When do the charges 9 and −10 bind the state (0,1,0)?

An electron in ℝ³ has H = −½Δ − 9/r_A + 10/r_B in atomic units, with A and B fixed R apart. In ξ = (r_A+r_B)/R and η = (r_B−r_A)/R, that state has axial angular momentum m = 0, no node in ξ and one node in η. We enclose the critical distance R* beyond which its energy E is negative.

Bounds are rounded outwards (lower ones down, upper ones up). Gaps and percentages come from the printed bounds, and the last table's shares are rounded down.

Far apart it is A's n = 2 parabolic state with n₁ = 0 and n₂ = 1, and E ≈ −81/8 + 10/R + 10/(3R²), whose first two terms cancel at R = 80/81. By scaling, a level once bound stays so as R grows. At zero energy, 2r_Ar_B·H splits into X = −∂(ξ²−1)∂ + Rξ and Y = −∂(1−η²)∂ − 19Rη. The state is bound exactly when X's lowest eigenvalue α and Y's second β have α + β < 0.
Put κ² = 2R and x = κ(ξ−1). Expand in Laguerre functions, f = e^(−x/2) Σ cₖLₖ(x). X is the diagonal κ(2k+1) + κ²/2 + ¼, plus D†D with D = x d/dx + ½. D†D is a sum of squares, Σ ¼[k·cₖ₋₁ − (k+1)cₖ₊₁]². On series Σ (2l+1)uₗPₗ(η) of Legendre polynomials, Y has the form Σ [(2l+1)(l²+l−19R)uₗ² + 19R(l+1)(uₗ−uₗ₊₁)²]. Dropping squares lowers every eigenvalue, setting coefficients to zero raises it, and the negative pivots of Gaussian elimination count a form's negative eigenvalues. Forms are shown rounded, but their pivots come from the exact ones.

Take κ = 1.45, so R = 1.05125, and drop the squares that reach k ≥ 3 or l ≥ 7. X − 2.8 leaves a tail ≥ 8.65 and
−0.04875c₀² + 2.851c₁² + 5.751c₂² + 0.25c₁² + 0.25(c₀ − 2c₂)²,
with the pivots 0.201 (c₀), 3.10 (c₁), 5.51 (c₂), so α ≥ 2.8. Y + 2.8 leaves a tail ≥ 38.8 and this matrix:
l | diagonal | to l+1 | pivot
0 | 2.8 | −19.97 | 2.80
1 | 14.4 | −39.95 | −128
2 | 44 | −59.92 | 56.5
3 | 103.6 | −79.90 | 40.0
4 | 205.2 | −99.87 | 45.6
5 | 360.8 | −119.8 | 142
6 | 442.6 | – | 342
With one negative pivot, β ≥ −2.8, so R* ≥ 1.05125.

Take κ = 1.5, so R = 1.125, and zero the coefficients with k ≥ 3 or l ≥ 7. X − 3.2 leaves the form
−0.325c₀² + 2.675c₁² + 5.675c₂² + 0.25c₁² + 0.25(c₀ − 2c₂)² + 0.25(2c₁)² + 0.25(3c₂)²,
with the pivots −0.0750 (c₀), 3.93 (c₁), 12.3 (c₂), so α < 3.2. Y + 3.2 leaves this matrix:
l | diagonal | to l+1 | pivot
0 | 3.2 | −21.38 | 3.20
1 | 15.6 | −42.75 | −127
2 | 46 | −64.13 | 60.4
3 | 106.4 | −85.5 | 38.3
4 | 208.8 | −106.9 | 17.9
5 | 365.2 | −128.3 | −274
6 | 587.6 | – | 648
With 2 negative pivots, β < −3.2, so R* < 1.125.

With R tuned, longer cuts close in on R*:
Laguerre terms | Legendre terms | R* ≥ | R* < | gap/R* | time
2 | 3 | 0.748 | none | – | 8 ms
2 | 5 | 0.95 | 1.14 | 17% | 8 ms
2 | 7 | 1.065 | 1.097 | 2.9% | 7 ms
3 | 7 | 1.0908 | 1.0931 | 0.21% | 8 ms
4 | 9 | 1.0917 | 1.0929 | 0.11% | 10 ms
6 | 9 | 1.092665 | 1.092735 | 0.0064% | 10 ms
9 | 9 | 1.0927198 | 1.0927213 | 0.00014% | 20 ms
13 | 11 | 1.09272099 | 1.09272102 | 2.7×10⁻⁶% | 30 ms
The estimate 80/81 was 9.6% too small.

Past 1.09, separation at E < 0 encloses the energy:
R | E | share of −81/8, at least | large-R series
1.2 | [−0.591, −0.590] | 5.8% | 0.523
1.4 | [−1.78, −1.77] | 17% | −1.28
1.7 | [−3.26, −3.25] | 32% | −3.09
2.2 | [−4.93, −4.92] | 48% | −4.89
3.3 | [−6.79, −6.78] | 66% | −6.79
5.5 | [−8.20, −8.19] | 80% | −8.20